Temple's bound with a proved gap for a 16-site piece of the square lattice in the Hubbard model

The sites, with one orbital each, lie on a square grid:

 1   2               3
 4   5   6   7   8   9  10
11  12  13      14  15  16

The 20 nearest-neighbour bonds are 1–2, 4–5–…–10, 11–12–13, 14–15–16, 1–4, 2–5, 3–9, 4–11, 5–12, 6–13, 8–14, 9–15 and 10–16. The Hamiltonian is H = −t Σ hᵢⱼ + U Σ nᵢ↑nᵢ↓, where hᵢⱼ = Σσ (c†ᵢσ cⱼσ + h.c.) hops along a bond. Here t = 1 and U = 6, so energies are in units of t.

With three electrons and total spin 1/2, this finite lattice model has 1,360 multiplets, with energies E₀ ≤ E₁ ≤ …. We bound E₀ from both sides, using only products of the Hamiltonian with vectors.

Bounds are rounded outwards: lower ones (including Temple's ρ) down, and upper ones (the mean energies) up. Differences and percentages come from the printed numbers.

Temple's inequality says that a state with mean energy m and variance σ² gives E₀ ≥ m − σ²/(ρ − m), provided that m < ρ ≤ E₁. It follows from ⟨(H − E₀)(H − ρ)⟩ ≥ 0. A Ritz value for E₁ is an upper bound, so it can't serve as ρ. But the repulsion is positive, so no level Eⱼ falls as U grows, and at U = 0 all are known. The one-electron levels are ±2.7341, ±2.5691, ±1.6173, ±1.2532, ±0.9472, ±0.7953, ±0.4568 and 0 (twice). Listing their occupations from the lowest up, the free doublets begin:

level | occupations | energy
E₀ | 21 | −8.0373
E₁ | 12 | −7.8723
E₂ | 201 | −7.0855
E₃–E₄ | 111 | −6.9205
E₅ | 021 | −6.7555

The free E₁ gives ρ = −7.873, but at U = 6 the best trial state has m = −7.5992529, which is above it. So start from E₂ ≥ −7.086 and raise U in steps, with the start and the steps planned from the numerical low spectrum up to the final U. Eⱼ ≥ x means that at most j levels lie below x, so finding i of them in a window under x leaves at most j − i below the window, there and at all larger U. Residuals verify each value to 10⁻⁴ (<0.01 s in all, without the planning).

U | known | eigenvalues found below that | conclusion
6 | E₂ ≥ −7.086 | −7.3885 | E₁ ≥ −7.389

So ρ = −7.389 is valid at U = 6. The trial states are Lanczos vectors grown from the free ground doublet, which has Σ⟨nᵢ↑nᵢ↓⟩ = 0.0031 + 0.0053 + 0.0001 + 0.0192 + 0.0625 + 0.0136 + 0.0017 + 0.0042 + 0.0069 + 0.0007 + 0.0059 + 0.0213 + 0.0049 + 0.0012 + 0.0030 + 0.0005 = 0.1541, and so m ≈ −8.0373 + 6×0.1541. The tridiagonal matrix begins with −7.11, 3.46, −0.86, −1.57, −1.02 on its diagonal and 2.17, 2.74, 2.63, 2.24 beside it. Lehmann's bound is Temple's for the vector of the same Krylov space that makes it highest. Widths are shares of the 0.487 that m gains in all.

Lanczos steps | m ≥ E₀ | σ² | ρ − m | Temple | width | Lehmann | width
0 | −7.112 | 4.69 | −0.277 | no bound | – | no bound | –
1 | −7.539 | 0.280 | 0.150 | −9.41 | 384% | −9.32 | 366%
2 | −7.585 | 0.0519 | 0.196 | −7.85 | 54% | −7.81 | 46%
3 | −7.5959 | 0.0108 | 0.2069 | −7.649 | 11% | −7.638 | 8.6%
4 | −7.5979 | 0.00430 | 0.2089 | −7.619 | 4.3% | −7.612 | 2.9%
6 | −7.59877 | 0.00108 | 0.20977 | −7.6040 | 1.1% | −7.6012 | 0.50%
8 | −7.59904 | 0.000307 | 0.21004 | −7.6006 | 0.32% | −7.59965 | 0.13%
10 | −7.59912 | 0.000113 | 0.21012 | −7.59966 | 0.11% | −7.59932 | 0.041%
12 | −7.599173 | 0.000114 | 0.210173 | −7.59972 | 0.11% | −7.599262 | 0.018%
15 | −7.599241 | 0.000042 | 0.210241 | −7.59945 | 0.043% | −7.599254 | 0.0027%
20 | −7.5992529 | 0.00000059 | 0.2102529 | −7.599256 | 0.00064% | −7.599254 | 0.00023%

Taking E₀ ≈ −7.5992529, after two steps the upper bound is off by 0.014 and Temple's by 0.25. The inequality allows the admixed states to sit at ρ, 0.210 above E₀, while their typical excitation energy σ²/(m − E₀) is 0.0519/0.014 ≈ 3.7. Temple's last bound is −7.599256, and Lehmann's best gives −7.599254 ≤ E₀ ≤ −7.5992529. This doublet is nondegenerate, with the next at least 0.2102529 higher.